Stretching zero-point energy of (chloromethyl)silane

Consider the 7 bonds of (chloromethyl)silane (SMILES [SiH3]CCl), leaving out all other motion: 1 is C–Cl (1.813 Å, a = 1.64 Å⁻¹); 2 is C–Si (1.900 Å, a = 1.48 Å⁻¹); 3 and 4 are C–H (1.100 Å, a = 1.96 Å⁻¹); 5 and 6 are Si–H (1.489 Å, a = 1.46 Å⁻¹); 7 is Si–H (1.495 Å, a = 1.46 Å⁻¹). With Δrᵢ a bond's extension and aᵢ its Morse parameter, let xᵢ = aᵢΔrᵢ ∈ ℝ, pᵢ = −i∂/∂xᵢ and yᵢ = 1 − exp(−xᵢ). Wilson's kinetic matrix and B3LYP/def2-SVP force constants, rounded and without couplings under 0.4%, give symmetric matrices g and f. In cm⁻¹, H = p·gp + y·fy, with

p·gp = 5.07p₁² + 4.4p₂² + 69.7(p₃² + p₄²) + 36.9(p₅² + p₆² + p₇²) − 2.4p₁p₂ − 2.7(p₁p₃ + p₁p₄) − 3(p₂p₃ + p₂p₄) − 0.88(p₂p₅ + p₂p₆ + p₅p₆) − 0.84p₂p₇ − 3.3p₃p₄ − 0.85(p₅p₇ + p₆p₇),
y·fy = 29300y₁² + 31900y₂² + 34900(y₃² + y₄²) + 34300(y₅² + y₆²) + 33300y₇² + 2300y₁y₂ + 930(y₁y₃ + y₁y₄) + 280y₁y₇ + 530(y₂y₃ + y₂y₄) + 710(y₂y₅ + y₂y₆) + 950y₂y₇ + 610y₅y₆ + 620(y₅y₇ + y₆y₇).

Bound its lowest eigenvalue E. All claims are about this model, not about experiment.

Bounds, including any figure marked "at least", are rounded outwards (lower ones down, upper ones up); within lower bounds, ε and d·η/2 are rounded up, and the bonds' energies down. The percentages below come from the printed numbers.

Uncoupled, each bond would be a Morse oscillator with energy √(gᵢᵢfᵢᵢ) − gᵢᵢ/4, in all 384.156 + 373.547 + 2·1542.232 + 2·1115.795 + 1099.274 = 7173.031. Since |2gᵢⱼpᵢpⱼ| ≤ ε(gᵢᵢpᵢ² + gⱼⱼpⱼ²) for ε = |gᵢⱼ|/√(gᵢᵢgⱼⱼ), and likewise for f, paying for the cross terms leaves the shares (0.601, 0.47, 0.818, 0.818, 0.941, 0.941, 0.943) of the gᵢᵢ and (0.927, 0.909, 0.977, 0.977, 0.97, 0.97, 0.96) of the fᵢᵢ. So E ≥ 286.92 + 244.36 + 2·1380.03 + 2·1066.15 + 1045.99 = 6469.63, and with one quantum in bond 2 the next level is at least 6955.25.

Completing a square with any vector field F(x) gives p·gp ≥ div F − F·g⁻¹F. Take F = N(y − η) for a matrix N with diagonal d, so that div F = Σdᵢ(1 − yᵢ), and put η = f⁻¹d/2. What remains is a quadratic form, and

E ≥ tr N − d·η/2 whenever f − Nᵀg⁻¹N ⪰ 0.

For N = diag(282.9, 242.6, 1469.2, 1469.2, 1109.1, 1109.1, 1095.9) that matrix has the pivots 12100, 16400, 2630, 1090, 674, 463, 14.0, and E ≥ 6778 − 58.12. The choice N = √(gf) makes the matrix vanish. Its trace is half the sum of the harmonic frequencies 655.5, 835.2, 2216.0, 2246.6, 2253.3, 3082.0, 3156.0, which before their rounding is at least 7222.274. It has d = (379.10, 367.18, 1559.02, 1559.02, 1124.83, 1124.83, 1108.30) and η = (0.00551, 0.00459, 0.0222, 0.0222, 0.0161, 0.0161, 0.0163), whose unrounded values give d·η/2 ≤ 63.611.

From above, take the product of exp(−bᵢ(1 − mᵢ)xᵢ + bᵢyᵢ), with b = (76.02, 85.15, 22.38, 22.38, 30.49, 30.49, 30.04) and means ⟨y⟩ = m = (0.00561, 0.0047, 0.0222, 0.0222, 0.0161, 0.0161, 0.0163). Its energy is 3555.51 (kinetic) + 3554.95 (variances) + 63.75 (m·fm). Ritz's method multiplies it by polynomials in y. Each distance below is to the best opposite bound, 7158.663 or 7158.708, relative to the anharmonic correction 63.611.

method | bound | distance | time
N diagonal | ≥ 6719.88 | 690% | 30 ms
N on bonds that meet (31 entries) | ≥ 7157.5 | 1.9% | 50 ms
N full (49 entries) | ≥ 7158.663 | 0.071% | 20 ms
degree 0 (1 function) | ≤ 7174.3 | 25% | 50 ms
degree 2 (36 functions) | ≤ 7159.13 | 0.73% | 60 ms
degree 4 (330 functions) | ≤ 7158.718 | 0.086% | 80 ms
degree 6 (1716 functions) | ≤ 7158.708 | 0.071% | 200 ms

Temple's inequality cannot start, since 6955.25 is 203 below the trial energy. So 7158.663 ≤ E ≤ 7158.708 for (chloromethyl)silane, and the uncoupled value is too high by at least 14.

Forcing some entries of N to zero, and maximizing its trace again, shows what the 5 kinds of pair with the largest |NᵢⱼNⱼᵢ| are worth; the loss is the fall in the lower bound. Couplings are relative to the geometric mean of the diagonal, and the correlation of the y's is the Ritz state's.

pairs | bonds | in g | in f | correlation | loss
(1,2) | C–Cl, C–Si | −0.254 | 0.038 | −0.153 | 87
(2,3) (2,4) | C–Si, C–H | −0.086 | 0.008 | −0.038 | 84
(3,4) | C–H, C–H | −0.024 | 0 | −0.012 | 37
(1,3) (1,4) | C–Cl, C–H | −0.072 | 0.015 | −0.035 | 63
(2,7) | C–Si, Si–H | −0.033 | 0.015 | −0.020 | 6.5

For other masses, recalculate the full N, and the Ritz value at degree 6 with b and m adapted to the new g. A deuteron on bond 3 makes g₃₃ = 37.6 and 6750.414 ≤ E ≤ 6750.465. A deuteron on bond 5 makes g₅₅ = 19.09 and 6846.950 ≤ E ≤ 6846.995. A deuteron on bond 7 makes g₇₇ = 19.09 and 6851.582 ≤ E ≤ 6851.626. In this model deuterium therefore prefers bond 3 (C–H), by at least 96 cm⁻¹.

Gaps and ratios use the printed bounds unless stated. Intermediate decimals and uncertified values are each rounded from full precision. The final lower bound is that of the full N, kept to eight decimals.